A Delsarte–Yudin test of the axes through the tensor product of simplices with 4 and 5 vertices as a ground state of exp(−2r)/r on ℝP¹¹

N = 20 undirected axes in ℝ¹² act as classical particles. Two at an angle θ have the distance r = sin θ. The energy E sums exp(−2r)/r over all 190 pairs, and E₀ is its minimum. The candidate is the axes through the tensor products of unit vectors to the vertices of regular simplices of 4 and 5 points.

Bounds are rounded outwards (lower ones down, upper ones up). Unlike other decimals, differences from a bound (also as percentages) use its printed value.

Inner products multiply. Changing a factor contributes −1/3 and −1/4 respectively, in 3 and 4 ways. For axes these inner products are squared.

Write exp(−2r)/r as f(t), with t = cos²θ. The zonal polynomials of ℝP¹¹ are P₁ = (12t − 1)/11, P₂ = (224t² − 84t + 3)/143, P₃ = (384t³ − 288t² + 48t − 1)/143, P₄ = (12672t⁴ − 14784t³ + 5040t² − 504t + 7)/2431, P₅ = (512512t⁵ − 823680t⁴ + 443520t³ − 92400t² + 6300t − 63)/46189, … Decimals are calculated from unrounded values, and then rounded.
t | partners n | f | P₁ | P₂ | P₃ | P₄ | P₅
1/144 | 12 | 0.1367557 | −1/12 | 11/648 | −37/7776 | 9757/6345216 | −0.00051006
1/16 | 4 | 0.14893841 | −1/44 | −1/104 | 31/4576 | −383/113152 | 0.0014292
1/9 | 3 | 0.16093953 | 1/33 | −289/11583 | 317/34749 | −3737/1772199 | −0.00026431
So E/N = ½ Σ n f = 1.3598203. The candidate's structure factors S_k = 1 + Σ n P_k are S₁ = 0, S₂ = 4210/3861, S₃ = 23105/23166, S₄ = 0.99859, S₅ = 0.99880, so it's a 1-design. Any configuration's S_k are sums of squares, and for h = Σ c_k P_k,
2E/N = 20c₀ − h(1) + Σ n (f − h) + Σ_(k≥1) c_k S_k.
A bound needs h ≤ f and c₁, c₂, … ≥ 0.

Interpolating f at its own 1/144, 1/144, 1/16, 1/16, 1/9, 1/9 gives Newton coefficients 0.1367557, 0.20608906, 0.23759357, 0.24896293, 0.26685579, 0.28414274, and h = 0.15809736 + 0.31568635 P₁ + 0.35848411 P₂ + 0.27305297 P₃ + 0.12517158 P₄ + 0.02560773 P₅. It proves E₀/N ≥ 0.9529, and misses the candidate by (c₂S₂ + c₃S₃ + c₄S₄ + c₅S₅)/2 ≈ 0.407.

With S₁ = 0 the 19 partners have the mean t = 2/57, so Jensen's inequality suggests a tangent there. At t = 2/57, f = 0.14273865 and f′ = 0.2192753, so the tangent is h = 0.15331772 + 0.20100236 P₁. The slack f − h = (t − 2/57)² f⁽²⁾(ξ)/2 is nonnegative, like every derivative of f. Hence E₀/N ≥ (20c₀ − h(1))/2 ≈ (20 × 0.15331772 − 0.35432008)/2, and
1.35601 ≤ E₀/N ≤ 1.35983.

These bounds differ by 0.00382, which is 2.7% of the 0.144 saved over random positions. Of the slack, 29.7% comes from t = 1/144, 9.9% from t = 1/16 and 60.4% from t = 1/9. The candidate is not a ground state: numerical descent reaches a verified E/N ≤ 1.35639, which is below the candidate's E/N by 0.00343, or 90% of the gap. So 1.35601 ≤ E₀/N ≤ 1.35639.